Stability against breakup of charges (−2, +2, −1, +1) of masses (3, 1.5, 1.5, 1)

Four point charges move in continuous three-dimensional space, with H = Σ pᵢ²/2mᵢ + Σᵢ<ⱼ qᵢqⱼ/rᵢⱼ and ħ = 1. Particles 1 to 4 have charges −2, +2, −1, +1 and masses 3, 1.5, 1.5, 1. E is the bottom of the spectrum, at zero total momentum. Labels such as 12 name groups of particles. Is there a bound state, and by how much?

All bounds are rounded outwards (lower ones down, upper ones up). Percentages come from the printed numbers and, except the first trial function's, are rounded down.

By the HVZ theorem the continuum starts at the lowest breakup into two fragments. A trial energy proves binding only against lower bounds on those. A fragment with no attraction counts as 0, and a pair with attraction −g/r and ν = 1/mᵢ + 1/mⱼ has −g²/(2ν). Triples are bounded below by a verified local energy (Barta) or by their pairs. Upper bounds come from Gaussians or from their own breakups. Rounded outwards:
12: g = 4, ν = 1, energy −8
14: g = 2, ν = 4/3, energy −1.5
23: g = 2, ν = 4/3, energy −1.5
34: g = 1, ν = 5/3, energy −0.3
123: [−8.013920, −8.000000], not shown to be below its pair 12
124: [−8.012560, −8.000000], not shown to be below its pair 12
134: [−1.503160, −1.500000], not shown to be below its pair 14
234: [−1.502140, −1.500000], not shown to be below its pair 23

The breakups are:
fragments | their charges | energy
12 + 34 | 0, 0 | −8.3
124 + 3 | +1, −1 | [−8.012560, −8.000000]
123 + 4 | −1, +1 | [−8.013920, −8.000000]
14 + 23 | −1, +1 | −3
234 + 1 | +2, −2 | [−1.502140, −1.500000]
134 + 2 | −2, +2 | [−1.503160, −1.500000]
13 + 24 | −3, +3 | 0
The lowest is 12 + 34.

A first trial function is exp(−Σ aᵢⱼrᵢⱼ²), with a₁₂ = 4.5, a₁₄ = 0.0043, a₂₃ = 0.0043, a₃₄ = 0.10 and the rest zero. Its kinetic energy is (3/2)Σaν ≈ (3/2)(4.5 × 1 + 0.0043 × 4/3 + 0.0043 × 4/3 + 0.10 × 5/3) ≈ 7.02. Each ⟨1/r⟩ is √(8/(πΩ)), where Ω is the pair's resistance in a network of conductances aᵢⱼ: Ω₁₂ = 0.2221, Ω₁₃ = 118.8, Ω₁₄ = 118.8, Ω₂₃ = 118.8, Ω₂₄ = 118.8, Ω₃₄ = 9.790. The potential energy is −4 × 3.386 + 2 × 0.1464 − 2 × 0.1464 − 2 × 0.1464 + 2 × 0.1464 − 0.5100 ≈ −14.05. The total, about −7.03, is 15% short of −8.300000.

Sums of such Gaussians, with every aᵢⱼ locally optimized as a random search adds terms, under a growing cap on their widths, give in ball arithmetic the upper bounds U. Margins are relative, and rounded down.
Gaussians | U | margin below −8.300000 | seconds
1 | −7.0436 | −15.2% | 0.07
3 | −8.2050 | −1.15% | 0.2
8 | −8.2854 | −0.176% | 0.7
20 | −8.299318 | −0.00822% | 1.5
60 | −8.299882 | −0.00143% | 3.2
200 | −8.299955 | −5.43×10⁻⁴% | 12

The best U stays 4.5×10⁻⁵ above the fragments' upper bound, with ⟨r₂₄⟩ = 130 in the last trial state. So no binding is found, though these bounds don't exclude it. A separate splitting of H into triples gives E ≥ −8.369, so the binding energy is at most 0.0690.